A particle in a polyomino of 19 squares

· A B C D ·
E F G H I J
K L M N O ·
P Q R S · ·

A to S are unit squares. Bound the lowest eigenvalue λ of the continuum −∇² in the lettered region, with ψ = 0 on its walls. Where is the coarse lower bound's slack?

Bounds are rounded outwards (lower ones down, upper ones up). Gaps come from the printed bounds.

Enlarging the region lowers λ, so the enclosing 6×4 box gives λ ≥ π²(1/36 + 1/16) ≥ 0.8910. Rounding it into a disc of the same area 19 also lowers it (Faber–Krahn), so λ ≥ 2.4048²π/19 ≥ 0.9562. Along a wall-to-wall chord of length ℓ, the kinetic energy is at least π²/ℓ² per unit probability. Summed over the axis-parallel chords through a point, 1/ℓ² is 1/36 + 1/16 = 13/144 in F, G and H; 1/25 + 1/16 = 41/400 in L, M and N; 1/16 + 1/16 = 1/8 in A, B, C, Q, R and S; 1/36 + 1/9 = 5/36 in E and I; 1/25 + 1/9 = 34/225 in K and O; 1/16 + 1/9 = 25/144 in D and P; and no less in J. So λ ≥ 13π²/144 ≥ 0.8910.

The inscribed 4×3 rectangle ABCDFGHILMNO gives λ ≤ 25π²/144 ≤ 1.714. A better trial state mixes the normalized ground states of three rectangles, each extended by zero: u₁ on ABCDFGHILMNO (4×3, level 1.714), u₂ on EFGHKLMNPQRS (4×3, level 1.714) and u₃ on EFGHIKLMNO (5×2, level 2.863). Where they overlap, (∫uᵢuⱼ, ∫∇uᵢ·∇uⱼ) is (0.460, 0.163) for u₁u₂; (0.754, 1.12) for u₁u₃ and u₂u₃. These are rounded to the safe side, and ψ = 5u₁ + 5u₂ − u₃ has ∫ψ² ≥ 58.92 and ∫|∇ψ|² ≤ 74.313, so λ ≤ 1.262.

Hersch's method gives each shared edge its own number p, and adds p∫ψ² over that edge to the energy on one side and −p∫ψ² on the other, which changes nothing in total. Each square then separates into intervals with these Robin coefficients at their ends (∞ at walls), and λ is at least the lowest square's level. The table gives each interval's two coefficients and its ground state, with rounded constants and coordinates measured within the square, and adds up the exact levels, each rounded down.

square | x ends: ground state | y ends: ground state | level ≥
A | (∞, −0.38): sin(1.28x) | (−1.17, ∞): sinh(0.726(1−y)) | 1.645 − 0.528 = 1.117
B | (0.38, 0.13): cos(0.690x − 0.50) | (−0.78, ∞): sin(0.795(1−y)) | 0.475 + 0.631 = 1.106
C | (−0.13, 0.68): cos(0.623x + 0.21) | (−0.75, ∞): sin(0.845(1−y)) | 0.388 + 0.713 = 1.101
D | (−0.68, ∞): sin(0.949(1−x)) | (−0.93, ∞): sin(0.455(1−y)) | 0.900 + 0.207 = 1.107
E | (∞, −1.32): sinh(1.01x) | (−0.16, ∞): sin(1.46(1−y)) | −1.024 + 2.136 = 1.112
F | (1.32, −0.32): sin(0.656x + 0.46) | (−0.11, 1.17): cos(0.824y + 0.13) | 0.429 + 0.679 = 1.108
G | (0.32, 0.19): cos(0.697x − 0.43) | (0, 0.78): cos(0.783y) | 0.485 + 0.613 = 1.098
H | (−0.19, 0.76): cos(0.597x + 0.31) | (0.13, 0.75): cos(0.864y − 0.15) | 0.356 + 0.746 = 1.102
I | (−0.76, 2.97): sinh(0.165(1−x) + 0.056) | (0.38, 0.93): cos(1.06y − 0.34) | −0.028 + 1.128 = 1.100
J | (−2.97, ∞): sinh(2.95(1−x)) | (∞, ∞): sin(πy) | −8.726 + 9.869 = 1.143
K | (∞, −0.88): sin(0.593x) | (0.74, 0.16): cos(0.879y − 0.70) | 0.351 + 0.773 = 1.124
L | (0.88, −0.22): cos(0.617x − 0.96) | (0.76, 0.11): cos(0.855y − 0.73) | 0.380 + 0.730 = 1.110
M | (0.22, 0.28): cos(0.692x − 0.31) | (0.79, 0): cos(0.787(1−y)) | 0.479 + 0.619 = 1.098
N | (−0.28, 1.17): sin(0.656(1−x) + 0.51) | (1.21, −0.13): cos(0.819y − 0.98) | 0.430 + 0.669 = 1.099
O | (−1.17, ∞): sinh(0.726(1−x)) | (∞, −0.38): sin(1.28y) | −0.528 + 1.645 = 1.117
P | (∞, −0.87): sin(0.616x) | (∞, −0.74): sin(0.861y) | 0.380 + 0.740 = 1.120
Q | (0.87, −0.19): cos(0.646x − 0.93) | (∞, −0.76): sin(0.828y) | 0.417 + 0.686 = 1.103
R | (0.19, 0.33): cos(0.703x − 0.26) | (∞, −0.79): sin(0.777y) | 0.494 + 0.604 = 1.098
S | (−0.33, ∞): sin(1.33(1−x)) | (∞, −1.21): sinh(0.811y) | 1.761 − 0.658 = 1.103

Hence λ ≥ 1.098, set by G, M and R. Subdividing tightens this. Each row below uses the optimal p on its grid for the lower bound, and Rayleigh–Ritz with piecewise biquadratic functions for the upper one. Graded parts grow as 1:3:5:… from both ends.

parts per side | numbers p | functions | lower | upper | gap/upper | time
1 | 28 | 57 | 1.103 | 1.151 | 4.2% | 9 ms
2 equal | 132 | 265 | 1.121 | 1.146 | 2.2% | 20 ms
4 equal | 568 | 1137 | 1.132 | 1.144 | 1.0% | 60 ms
8 equal | 2352 | 4705 | 1.1377 | 1.1428 | 0.45% | 0.3 s
8 graded | 2352 | 4705 | 1.1397 | 1.1424 | 0.24% | 0.3 s
16 graded | 9568 | 19137 | 1.14152 | 1.14229 | 0.067% | 1.5 s

The certificate's 1.098 closes 76% of the gap between Faber–Krahn's 0.9562 and the upper bound 1.14229.

With undivided squares, the best p makes all 19 levels equal, and their Lagrange multipliers act as probabilities. On the best trial state the 19 inequalities have a total slack of 1.14229 − 1.103 ≈ 0.039. The shares, uncertified, are:

square | multiplier | trial probability | slack
G | 16.9% | 17.5% | 1.0%
M | 16.8% | 17.3% | 1.1%
H | 12.2% | 12.2% | 1.2%
L | 11.0% | 11.3% | 0.7%
N | 9.7% | 9.3% | 33.2%
F | 9.0% | 8.9% | 29.4%
B | 3.8% | 3.8% | 0.3%
R | 3.7% | 3.7% | 0.5%
C | 2.9% | 2.9% | 0.2%
Q | 2.6% | 2.7% | <0.1%
I | 3.1% | 2.6% | 10.9%
K | 2.0% | 2.0% | 0.3%
S | 1.4% | 1.3% | 4.6%
A | 1.3% | 1.3% | 4.3%
O | 1.3% | 1.1% | 6.3%
E | 1.0% | 1.0% | 4.3%
D | 0.7% | 0.6% | 0.7%
P | 0.5% | 0.5% | <0.1%
J | 0.1% | <0.1% | 1.0%